Bounds on ground-state correlations in the spinless t–V model on a chain with triangles and three sites per cell at n = 1/2

Spinless fermions move on an infinite one-dimensional lattice with sites A, B and C in each cell. Each cell's bonds, with the far end's cell offset in brackets, are of four types:
  α: A–B, B–A(1)
  β: A–C, C–A(1)
  γ: B–C
  δ: C–C(1)
Coordination numbers are 4 for A, 3 for B, and 5 for C.

  H = Σ_bonds [−t T_ij + V q_i q_j],

with T_ij = c†_i c_j + h.c. and q_i = n_i − ½. Here t = 1 and V = 2. There are n = 1/2 fermions per site, or 3/2 per cell, and e is the ground-state energy per site. What can be proved about ⟨q(B0) q(C0)⟩ and ⟨q(C0)⟩ and about other local means, in any ground state averaged over the translations and point symmetries of H? Sites are named by position, so B1 is site B of cell 1.

Bounds and proved ranges are rounded outwards (lower ends down, upper ends up). Percentages and ratios come from the printed numbers.

The state's expectation values (moments) have the given density, and obey four more kinds of constraint. Minimizing and maximizing a mean over all symmetric moments that do so is a semidefinite program, whose dual certifies the range.

Positivity: ⟨O†O⟩ ≥ 0 for every O on one bond, and for all linear combinations of the following. Operators are taken from windows: those of radius 0 to 4, counted in bonds, around the site C0 hold 1, 6, 12, 18 and 24 sites. The largest supplies c_i. That of radius 1 supplies n_i; c†_i c_j; c_i c_j; q_i c_j; q_i c_l. Here a pair i, j is a bond; l is two bonds from i. Adjoints are included. Positivity is also imposed for all O on the sites B0 C0 A1 B1 C1. These involve 404 moments and give e ≥ −1.0801.

Energy: a ground state lies below every trial state. Uncorrelated sites, filled at random, have energy 0. A Hartree–Fock state in a doubled cell (densities that differ by up to 0.31 on equivalent sites) gives e ≤ −0.9878. Matrix-product states of bond dimension 16, 40 and 100 give e ≤ −1.0124, −1.0156 and −1.0163. So the moments' energy is held below −1.0163.

Stationarity: ⟨[H, O]⟩ = 0 for every number-conserving O. A search among O of low degree gave 16 independent equations with no new moments, raising the bound to −1.0790. Of four simple examples, the three most violated without stationarity follow.
O = c†_i c_j − h.c., with i = C1, j = A1, gives after merging equivalent terms
  −2⟨q(A1)⟩ + 2⟨q(C1)⟩ − ⟨T(A1,B1)⟩ − ⟨T(A1,C1)⟩ + ⟨T(B1,C1)⟩ − ⟨T(A1,A2)⟩ − ⟨T(A1,C2)⟩ + ⟨T(C1,C2)⟩ + ⟨T(B0,C1)⟩ + 2⟨q(A1) T(C1,A2)⟩ + 2⟨q(C2) T(A1,C1)⟩ − 2⟨q(B0) T(A1,C1)⟩ = 0.
From the best trial state's unrounded means these terms are about 0.15930, −0.00392, −0.50931, −0.24494, 0.24485, 0.06047, 0.12087, 0.48325, −0.20814, −0.00112, 0.07330 and −0.17478, with sum −0.00017. Without stationarity, the moments found at the lowest and highest ⟨q(B0) q(C0)⟩ make it 0.35 and −0.13.
O = q_k c†_i c_j − h.c., with i = C1, j = A1, k = B1, gives after merging equivalent terms
  −2⟨q(A1) q(B1)⟩ + 2⟨q(B1) q(C1)⟩ + ⟨q(A1) T(B1,C1)⟩ − ⟨q(C1) T(A1,B1)⟩ − ⟨q(B1) T(A1,A2)⟩ − ⟨q(B1) T(A1,C2)⟩ + ⟨q(B1) T(C1,C2)⟩ − ⟨q(B0) T(A1,C1)⟩ + ⟨q(B1) T(B0,C1)⟩ + 2⟨q(A1) q(B1) T(C1,A2)⟩ − ⟨T(A1,B1) T(C1,A2)⟩ + 2⟨q(B1) q(C2) T(A1,C1)⟩ − 2⟨q(B0) q(B1) T(A1,C1)⟩ = 0.
From the best trial state's unrounded means these terms are about 0.2287, −0.0534, −0.0761, 0.0288, 0.0905, −0.0426, 0.0707, −0.0874, −0.0122, −0.0396, −0.0743, −0.0218 and −0.0115, with sum −0.0002. Without stationarity, the moments found at the lowest and highest ⟨q(B0) q(C0)⟩ make it −0.25 and 0.21.
O = c†_i c_j − h.c., with i = B1, j = A1, gives after merging equivalent terms
  −2⟨q(A1)⟩ + 2⟨q(B1)⟩ − ⟨T(A1,C1)⟩ + ⟨T(B1,C1)⟩ − ⟨T(A1,A2)⟩ + ⟨T(B0,B1)⟩ + ⟨T(C0,B1)⟩ + 2⟨q(A1) T(B1,A2)⟩ − 2⟨q(B0) T(A1,B1)⟩ − 2⟨q(C0) T(A1,B1)⟩ = 0.
From the best trial state's unrounded means these terms are about 0.15930, 0.16322, −0.24494, 0.24485, 0.06047, −0.01883, −0.20814, −0.01622, −0.07912 and −0.06064, with sum −0.00005. Without stationarity, the moments found at the lowest and highest ⟨q(B0) q(C0)⟩ make it 0.21 and −0.15.

Stability: the state is a ground state of H − μN for some chemical potential μ, so ⟨O†[H − μN, O]⟩ ≥ 0. This is imposed for linear combinations of one-site operators from the window of radius 1. Since μ is unknown, they have to conserve N. For Hermitian O it is the sum rule ⟨[O, [H, O]]⟩ ≥ 0:
  O = q(B0) gives 2⟨T(A0,B0)⟩ + ⟨T(B0,C0)⟩ ≥ 0.

The table has the proved ranges as constraints are added, and then as some are weakened again.
constraints | ⟨q(B0) q(C0)⟩ | ⟨q(C0)⟩ | seconds
single bonds and energy | −0.250 to 0.250 | −0.444 to 0.444 | <0.1
positivity and energy | −0.131 to 0.076 | −0.159 to 0.150 | 1
+ stationarity | −0.112 to 0.059 | −0.102 to 0.102 | 1
+ stability | −0.112 to 0.059 | −0.102 to 0.102 | 1
all four, with the mean-field ceiling −0.9878 | −0.129 to 0.074 | −0.121 to 0.126 | 1
no energy ceiling | −0.250 to 0.250 | −0.333 to 0.409 | 1
no energy ceiling and no stability | −0.250 to 0.250 | −0.413 to 0.424 | 0.9
For ⟨q(B0) q(C0)⟩, stationarity narrows the range by 17%. With no ceiling it is 2.9 times as wide. For ⟨q(C0)⟩, stationarity narrows the range by 34%. With no ceiling it is 3.6 times as wide, and there stability cuts 11% of the range.

With all constraints, the proved ranges are these, beside uncertified values.
mean | bonds apart | proved range | best trial state | mean field
⟨q(C0)⟩ | 0 | −0.102 to 0.102 | −0.002 | 0.044
⟨q(A0)⟩ | 0 | −0.317 to 0.212 | −0.080 | −0.294
⟨q(B0)⟩ | 0 | −0.209 to 0.296 | 0.082 | 0.250
⟨T(C0,C1)⟩ | 1 | 0.131 to 0.605 | 0.483 | 0.497
⟨T(B0,C0)⟩ | 1 | −0.036 to 0.543 | 0.245 | 0.201
⟨T(A0,C0)⟩ | 1 | 0.090 to 0.415 | 0.245 | 0.247
⟨T(A0,B0)⟩ | 1 | 0.289 to 0.603 | 0.509 | 0.480
⟨T(B0,C1)⟩ | 2 | −0.309 to 0.015 | −0.208 | −0.241
⟨T(A0,A1)⟩ | 2 | −0.350 to 0.234 | −0.060 | 0.113
⟨T(C0,C2)⟩ | 2 | −0.316 to 0.335 | 0.057 | −0.030
⟨q(B0) q(C0)⟩ | 1 | −0.112 to 0.059 | −0.027 | −0.003
⟨q(A0) q(C0)⟩ | 1 | −0.094 to 0.020 | −0.030 | −0.028
⟨q(C0) q(C1)⟩ | 1 | −0.204 to 0.004 | −0.090 | −0.084
⟨q(A0) q(B0)⟩ | 1 | −0.202 to −0.060 | −0.114 | −0.131
⟨q(C0) q(C2)⟩ | 2 | −0.149 to 0.206 | 0.020 | 0.024
⟨q(A0) q(A1)⟩ | 2 | −0.080 to 0.178 | 0.041 | 0.083

The ranges exclude none of the mean-field values. The energy itself is known to 6.2% of the 1.0163 gained over the uncorrelated sites: −1.0790 ≤ e ≤ −1.0163.